31 particles with the Coulomb repulsion 1/r in a periodic 3D cell

31 identical classical particles lie in a periodic cell of volume 31, which is a 1 : 1 : 2 box. They and their images interact by v(r) = 1/r, in a uniform neutralizing background. Enclose e₀, the least value of the energy per particle e.

Bounds are rounded outwards (lower ones down, upper ones up). Gaps come from the printed bounds.

The edges are 2.493, 2.493, 4.987, and the wave exp(2πik·x) with indices (n₁ n₂ n₃) has k² = q/24.866, where q = 4n₁² + 4n₂² + n₃². Take Ewald's split v = s + w with s = erfc(√π r)/r, and let a hat denote the Fourier transform. Then e = b + ½ Σ s(r) + ½ Σ m ŵ(k). The first sum is over a particle's partners and images, averaged over particles, and the second over k ≠ 0, with m = |Σ exp(2πik·x)|²/961. The constant is b = [−ŝ(0) − w(0)]/2 = −1.5. Both sums are nonnegative, and a particle's own images give 3.30×10⁻¹⁰, so e₀ ≥ −1.5000.

A Bravais lattice fits if its reciprocal basis has integer indices with determinant ±31. The best found are:
basis | q | first three r (partners) | ½ Σ s | ½ Σ m ŵ | e, at most
(2 1 −2) (1 2 3) (2 −1 3) | 24, 29, 29 | 0.982 (2), 1.033 (2), 1.109 (2) | 0.0327 | 0.0362 | −1.4311
(2 −1 −2) (0 2 −3) (1 2 3) | 24, 25, 29 | 0.982 (2), 1.033 (2), 1.046 (2) | 0.0351 | 0.0397 | −1.4252
(1 −1 −4) (2 −1 2) (2 2 1) | 24, 24, 33 | 0.952 (2), 1.058 (2), 1.12 (2) | 0.0353 | 0.0399 | −1.4248
(1 −1 −4) (0 2 −3) (2 1 3) | 24, 25, 29 | 0.972 (2), 1.011 (2), 1.082 (2) | 0.03582 | 0.04003 | −1.4241
The best of 304 numerical descents is lower by 0.0086. A particle's nearest partners average 0.26 at 0.95, 1.03 at 1.02–1.03, 0.13 at 1.06, 9.55 at 1.08–1.19, 0.26 at 1.25 and 0.52 at 1.27–1.28, and its verified energy gives e₀ ≤ −1.4397.

Following Delsarte and Yudin, move a function g(x) = Σ g_k cos(2πk·x)/31 from the first sum to the second. Both stay nonnegative if g lies below s summed over images and g_k ≥ −ŵ(k), and the bound rises by [g₀ − g(0)]/2. Linear programs find g, and Taylor bounds on boxes prove the inequality. Gaps are relative to the 0.0603 between b and the upper bound. Unused waves have g_k = 0, so their ½ Σ m ŵ is dropped, which is listed for the best trial on the same scale. The relaxed (dual) optimum can give an unused wave an impossible m ≤ −0.002, and the first with k² < 5.5 is named.
q up to | waves | lower bound | gap | dropped | violated | seconds
9 | 38 | −1.4936 | 89% | 52% | m(1 1 2) = −0.69 | 0.3
17 | 76 | −1.4795 | 66% | 52% | m(1 0 4) = −0.27 | 0.3
29 | 174 | −1.4715 | 53% | 9.5% | m(3 0 0) = −0.047 | 0.7
57 | 482 | −1.4454 | 9.5% | under 0.1% | m(3 2 3) = −0.11 | 0.9
89 | 926 | −1.4446 | 8.1% | under 0.1% | m(2 0 9) = −0.032 | 2.1
121 | 1446 | −1.4445 | 8.0% | under 0.1% | m(1 0 11) = −0.077 | 4.7
So −1.4445 ≤ e₀ ≤ −1.4397.

Some waves of the best certificate, with m averaged over those related by symmetry (uncertified; 0 means zero within the solvers' tolerance):
indices | number | q | k | ŵ | ŵ + g_k | m, relaxed | m, trial
(0 0 1) | 2 | 1 | 0.201 | 6.98 | 6.99 | 0 | 1×10⁻⁸
(0 0 2) | 2 | 4 | 0.401 | 1.19 | 1.19 | 0 | 3×10⁻⁶
(1 0 0) | 4 | 4 | 0.401 | 1.19 | 1.19 | 0 | 2×10⁻⁷
(1 0 4) | 8 | 20 | 0.897 | 0.0316 | 0.0150 | 0 | 0.00036
(2 0 2) | 8 | 20 | 0.897 | 0.0316 | 0.0116 | 0 | 0.0001
(2 1 0) | 8 | 20 | 0.897 | 0.0316 | 0.00853 | 0 | 0.0031
(2 1 1) | 16 | 21 | 0.919 | 0.0265 | 0.0054 | 0 | 0.0034
(1 1 4) | 8 | 24 | 0.982 | 0.0159 | 0.0034 | 0 | 0.0054
(2 1 2) | 16 | 24 | 0.982 | 0.0159 | 0.0011 | 0 | 0.0030
(0 0 5) | 2 | 25 | 1.003 | 0.0135 | 0.0053 | 0 | 0.0031
(2 0 3) | 8 | 25 | 1.003 | 0.0135 | 0.0011 | 0 | 0.011
(1 0 5) | 8 | 29 | 1.080 | 0.00700 | 0 | 0.033 | 0.017
(2 1 3) | 16 | 29 | 1.080 | 0.00700 | 0 | 0.29 | 0.40
(2 0 4) | 8 | 32 | 1.134 | 0.00434 | 0 | 0.21 | 0.012
(2 2 0) | 4 | 32 | 1.134 | 0.00434 | 0 | 0.21 | 0.0091
(1 1 5) | 8 | 33 | 1.152 | 0.00371 | 0 | 0.11 | 0.024
(2 2 1) | 8 | 33 | 1.152 | 0.00371 | 0 | 0.050 | 0.012
(0 0 6) | 2 | 36 | 1.203 | 0.00233 | 0 | 0.48 | 0.66
(2 1 4) | 16 | 36 | 1.203 | 0.00233 | 0.00062 | 0 | 0.020
(2 2 2) | 8 | 36 | 1.203 | 0.00233 | 0 | 0.088 | 0.035
Over all waves, and from unrounded values, the trial's ½ Σ (ŵ + g_k) m is 35% of the gap, with 3% from (2 1 1), and its pairs' s − g is the rest.

The infinite bcc crystal has e = −1.4442. That lies within the enclosure, so no frustration is proved.